An exciton moving across a magnetic field

An electron and a hole with mass ratio m_h/m_e = 4 have pseudomomentum K = 2 across a field B = 2, which puts their guiding centres K/B = 1 apart. In units with reduced mass and Coulomb coupling 1, their relative motion has H = ½(p + A)² + 0.32(x − 1)² + 0.32y² − 1/r, with A = (−0.6y, 0.6x, 0). Enclose E, the lowest level with odd parity under z → −z, in the 3D continuum.

Bounds, including intermediate ones, are rounded outwards (lower ones down, upper ones up). Gaps and percentages come from the printed numbers.

Expanded, H = H₀ − 1/r with H₀ = ½p² + ½ρ² − 0.64x + 0.6L_z + 0.32, where ρ² = x² + y². Its normal modes have Ω⁴ − 2.72Ω² + 0.4096 = 0, or Ω = 0.4 and 1.6, and motion along z is free. So its spectrum in the sector starts at E₀ = 1.

By the diamagnetic inequality in the half-space z > 0, 0.2(p + A)² − 1/r ≥ −0.125/0.4. The rest of H is at least 0.7166, so E ≥ 0.4041. Giving 0.155p² to the attraction puts its level n = 2 at −0.125/0.31. Then H₀ − 0.155p² has Ω⁴ − 2.1Ω² + 0.1089 = 0, or Ω = 0.23066 and 1.4307; and a classical minimum of −0.10822, so it's at least 0.7224. Together, E ≥ 0.3191. From above, the trial function r e^(−λr) with nℓ, m = 2p, 0 has ⟨H⟩ = 0.5λ² − 0.5λ + 0.32 + 1.5/λ², and λ = 1.5 gives E ≤ 1.3617.

To prove E ≥ ε, show that H − ε has no negative eigenvalue. For a share t of the kinetic energy, write H − ε = [t(p² + λ²)/2 − 1/r] + W. The bracket is diagonal in the Sturmians, which are Coulomb functions with the common exponent λ and ⟨1/r⟩ = 1. Its entries are tλn − 1, with n = radial nodes + ℓ + 1, so only the first few are negative. If W ≥ 0, then W ≥ WP(PWP)⁻¹PW for any projector P (Aronszajn), and with P on a few Sturmians that leaves a finite matrix. For one function φ, with w = ⟨s, Wφ⟩ on each Sturmian s, the determinant changes sign, so that one negative eigenvalue is lifted, if ⟨φ, Wφ⟩ + Σw²/(tλn − 1) < 0. Sturmians left out of a table have w = 0.

Take t = 0.21, λ = 1.8 and ε = 0.49. Then H₀ − 0.105p² has Ω⁴ − 2.3Ω² + 0.1849 = 0, or Ω = 0.28882 and 1.4888; and a classical minimum of −0.056260, so it's at least 0.83255. That is at least ε + tλ²/2 = 0.8302, so W ≥ 0. For the single Sturmian φ with nℓ, m = 2p, 0, which L_z annihilates,
  Wφ = [2.844/r − 1.79 + ½ρ² − 0.64x]φ.
The table has each operator's element between s and φ at λ = 1. By scaling, w is their sum with the weights −1.79/1.8 ≈ −0.99444, 0.5/1.8³ ≈ 0.085734 and −0.64/1.8² ≈ −0.19753, plus 2.844 for s = φ.
s (nℓ, m) | overlap | ρ² | x | w | tλn − 1 | w²/(tλn − 1)
2p, 0 | 2 | 6 | 0 | 1.370 | −0.244 | −7.692
3p, 0 | −1 | −9 | 0 | 0.2228 | 0.134 | 0.3704
3d, 1 | 0 | 0 | −3√2/2 | 0.4190 | 0.134 | 1.310
3d, −1 | 0 | 0 | 3√2/2 | −0.4190 | 0.134 | 1.310
4p, 0 | 0 | 9√10/5 | 0 | 0.4880 | 0.512 | 0.4651
4d, 1 | 0 | 0 | √3/2 | −0.1711 | 0.512 | 0.05718
4d, −1 | 0 | 0 | −√3/2 | 0.1711 | 0.512 | 0.05718
4f, 0 | 0 | −12√10/5 | 0 | −0.6507 | 0.512 | 0.8270
5p, 0 | 0 | −3√5/5 | 0 | −0.1150 | 0.89 | 0.01486
5f, 0 | 0 | 6√5/5 | 0 | 0.2300 | 0.89 | 0.05944
The last column and ⟨φ, Wφ⟩ = 1.370 add up to −1.9 < 0. That lifts the bracket's only negative entry, so E ≥ 0.49.

Now P takes all Sturmians with n ≤ N. The upper bound is Rayleigh–Ritz's in the same shells, with its own λ, and both are checked in interval arithmetic.
N | functions | λ | t | lower | upper | gap/binding | seconds, given λ
2 | 1 | 1.8 | 0.21 | 0.49 | 1.37 | 3.5 | 0.01
3 | 4 | 2.1 | 0.15 | 0.55 | 1.08 | 2.1 | 0.02
4 | 10 | 2.1 | 0.132 | 0.60 | 0.96 | 1.4 | 0.02
6 | 35 | 2.1 | 0.112 | 0.665 | 0.822 | 0.62 | 0.04
8 | 84 | 2.1 | 0.1 | 0.697 | 0.777 | 0.31 | 0.04
11 | 220 | 2.5 | 0.071 | 0.727 | 0.753 | 0.10 | 0.2
15 | 560 | 2.5 | 0.068 | 0.7387 | 0.7454 | 0.026 | 1
The binding energy obeys 0.2546 ≤ E₀ − E ≤ 0.2613, and relative gaps use its lower end. The earlier lower bounds fall short of the best upper one by 134% (diamagnetic inequality), 167% (shared kinetic energy) and 100% (one-function projection).

Keeping only the lowest angular momenta, at N = 11 and the same λ, with t searched afresh:
max ℓ | its weight in ψ at N = 15 (uncertified) | lower | upper
1 | 0.4604 | 0.45 | 1.27
2 | 0.1951 | 0.55 | 1.03
3 | 0.1474 | 0.61 | 0.92
4 | 0.0878 | 0.655 | 0.85
5 | 0.0453 | 0.678 | 0.811

The best Ritz function's moments (uncertified), with the first trial's in brackets, are ⟨1/r⟩ ≈ 0.415 (0.750), ⟨x²⟩ ≈ 1.28 (0.667), ⟨y²⟩ ≈ 0.483 (0.667), ⟨z²⟩ ≈ 8.09 (2.00), ⟨x⟩ ≈ 0.886 (0) and ⟨L_z⟩ ≈ −0.470 (0).

Other levels, bounded the same way:
sector | level | lower | upper | level − E ≥ | ≤
even in z | 1 | 0.17129 | 0.17132 | −0.57411 | −0.56738

Varying K/B, which leaves E₀ the same:
K/B | binding at least | at most
0.1 | 0.2958 | 0.3007
0.6 | 0.2791 | 0.2859
1 | 0.2546 | 0.2613